Bounds on the magnetization curve of the spin-1/2 Heisenberg antiferromagnet on a modulated body-centred cubic lattice, J = (1/3, 1, 1, 1/2)

Spins 1/2 sit on an infinite body-centred cubic lattice with a periodic pattern of couplings. Its 3D cell has two sites (A1, A2), and A2(−1,1,0) is A2 shifted by (−1,1,0) cells. Each cell's eight bonds form four symmetry classes:
class 1, J₁ = 1/3: A1–A2 (making dimers)
class 2, J₂ = 1: A1–A2(−1,1,0), A1–A2(−1,0,−1), A1–A2(0,1,−1) (making sheets)
class 3, J₃ = 1: A1–A2(−1,0,0), A1–A2(0,1,0), A1–A2(0,0,−1) (making sheets)
class 4, J₄ = 1/2: A1–A2(−1,1,−1) (making dimers)
H = Σ J Sᵢ·Sⱼ − h Σ Sᶻᵢ counts each bond once, with ħ = 1. Bound the ground-state energy per site e at every h ≥ 0, and the field h* at which all spins become polarized.

Decimal bounds and ranges are rounded outwards (lower ends down, upper ends up). Gaps and the trial energy's size come from the rounded bounds.

Let c₁, c₂, c₃, c₄ be the mean of ⟨S·S⟩ over each class, and m that of ⟨Sᶻ⟩. Then e = (1/6)c₁ + (3/2)c₂ + (3/2)c₃ + (1/4)c₄ − hm. A piece with total spin T has Tᶻ ≤ T, so any rising line under its levels, plotted against T, is an operator inequality in Tᶻ. Averaged over the piece's symmetry copies, it holds for these means in any state. S₁, S₂, … are a piece's spins as listed, and a sum of spins shares its letter with its quantum number.

The bond A1–A2 has levels −3/4, 1/4 at T = 0, 1, so c₁ ≥ max[−3/4, 2m − 3/4].
The bond A1–A2(−1,1,0) likewise gives c₂ ≥ max[−3/4, 2m − 3/4].
The bond A1–A2(−1,0,0) likewise gives c₃ ≥ max[−3/4, 2m − 3/4].
The bond A1–A2(−1,1,−1) likewise gives c₄ ≥ max[−3/4, 2m − 3/4].
(a) On the six-arm star {A1, A2(−1,0,0), A2(0,1,0), A2(0,0,−1), A2(−1,1,0), A2(−1,0,−1), A2(0,1,−1)}, K = S₂+…+S₇ and T = S₁+K give S₁·K = (1/2)T(T+1) − (1/2)K(K+1) − 3/8. Its lowest level for each T is −1, −3/2, −2, 3/2 at T = 1/2, 3/2, 5/2, 7/2, and Tᶻ averages to 7m. So
  3c₂ + 3c₃ ≥ max[−2, (49/2)m − 43/4].
(b) On the square {A1, A1(1,0,0), A2(0,1,0), A2(0,0,−1)} (opposite corners first), K = S₁+S₂, L = S₃+S₄ and T = K+L give K·L = (1/2)T(T+1) − (1/2)L(L+1) − (1/2)K(K+1). Its lowest level for each T is −2, −1, 1 at T = 0, 1, 2, and Tᶻ averages to 4m. So
  2c₂ + 2c₃ ≥ max[−2, 4m − 2, 8m − 3].
(c) On the eight-arm star {A1, A2, A2(−1,0,0), A2(0,1,0), A2(0,0,−1), A2(−1,1,0), A2(−1,0,−1), A2(0,1,−1), A2(−1,1,−1)}, K = S₂+…+S₉ and T = S₁+K give S₁·K = (1/2)T(T+1) − (1/2)K(K+1) − 3/8. Its lowest level for each T is −1, −3/2, −2, −5/2, 2 at T = 1/2, 3/2, 5/2, 7/2, 9/2, and Tᶻ averages to 9m. So
  c₁ + 3c₂ + 3c₃ + c₄ ≥ max[−5/2, (81/2)m − 73/4].

Minimizing e under these, with c₁ ≤ 1/4, c₂ ≤ 1/4, c₃ ≤ 1/4, c₄ ≤ 1/4 and |m| ≤ 1/2, gives a broken line:
h | optimal c₁, c₂, c₃, c₄ | optimal m | e ≥
0 to 1/6 | 1/4, 1/12, −3/4, −3/4 | 0 | −55/48
1/6 to 13/6 | −1/12, −1/4, −5/12, −5/12 | 1/6 | −161/144 − (1/6)h
13/6 to 23/6 | −7/20, −1/4, −7/20, −7/20 | 1/5 | −251/240 − (1/5)h
23/6 to 41/6 | −1/4, −1/4, −1/4, −1/4 | 1/4 | −41/48 − (1/4)h
above 41/6 | 1/4, 1/4, 1/4, 1/4 | 1/2 | 41/48 − (1/2)h
As e is concave in h, and its slope is at least −1/2, only the corners need proof, each by a positive combination of the inequalities:
  h = 0: e = (1/12)c₄ + (c₂ + c₃) + (1/6)(c₁ + 3c₂ + 3c₃ + c₄) ≥ −1/16 − 2/3 − 5/12 = −55/48
  h = 1/6: e = (1/12)(c₄ − 2m) + (c₂ + c₃) + (1/6)(c₁ + 3c₂ + 3c₃ + c₄) ≥ −1/16 − 2/3 − 5/12 = −55/48
  h = 13/6: e = (1/12)(c₄ − 2m) + (c₂ + c₃ − 2m) + (1/6)(c₁ + 3c₂ + 3c₃ + c₄) ≥ −1/16 − 1 − 5/12 = −71/48
  h = 23/6: e = (1/6)(c₁ − 2m) + (1/4)(c₄ − 2m) + (3/2)(c₂ + c₃ − 2m) ≥ −1/8 − 3/16 − 3/2 = −29/16
  h = 41/6: e = (1/6)(c₁ − 2m) + (3/2)(c₂ − 2m) + (3/2)(c₃ − 2m) + (1/4)(c₄ − 2m) ≥ −1/8 − 9/8 − 9/8 − 3/16 = −41/16

Trial states give upper bounds. In the cone state the spins have azimuth 0° at A1, 180° at A2 in every cell, and one polar angle θ. So e ≤ −(41/48) sin²θ + (41/48) cos²θ − (1/2)h cos θ, which is least at cos θ = (6/41)h, up to 1.
State 1 has A1 down and the rest up: c₁ = −1/4, c₂ = −1/4, c₃ = −1/4, c₄ = −1/4 and m = 0, so e ≤ −41/48.
State 2 has all spins up: c₁ = 1/4, c₂ = 1/4, c₃ = 1/4, c₄ = 1/4 and m = 1/2, so e ≤ 41/48 − (1/2)h.

The pieces are added one at a time below. Gaps are relative to 0.854, the size of the trial energy at h = 0. The last column is what the inequalities allow once e is at most the trial energy, before that is rounded.
h | e ≥ from bonds | with (a) | with (b) | with (c) | e ≤ | gap | m over its saturated value
0 | −2.563 | −1.313 | −1.313 | −1.146 | −0.854 (state 1) | 34% | ≤ 0.50
1 | −2.563 | −1.348 | −1.341 | −1.285 | −0.890 (cone) | 46% | ≤ 0.58
2 | −2.563 | −1.556 | −1.507 | −1.452 | −1.000 (cone) | 53% | ≤ 0.65
3 | −2.563 | −1.764 | −1.674 | −1.646 | −1.183 (cone) | 54% | 0.02 to 0.72
4 | −2.563 | −1.973 | −1.855 | −1.855 | −1.439 (cone) | 49% | 0.15 to 0.80
5 | −2.563 | −2.181 | −2.105 | −2.105 | −1.768 (cone) | 39% | 0.25 to 0.87
6 | −2.563 | −2.389 | −2.355 | −2.355 | −2.171 (cone) | 22% | 0.36 to 0.94

Above h = 41/6 the lower bound equals the polarized state's energy, so h* ≤ 41/6 < 6.834. The cone is lower than that state up to h = 41/6. So h* = 41/6 exactly.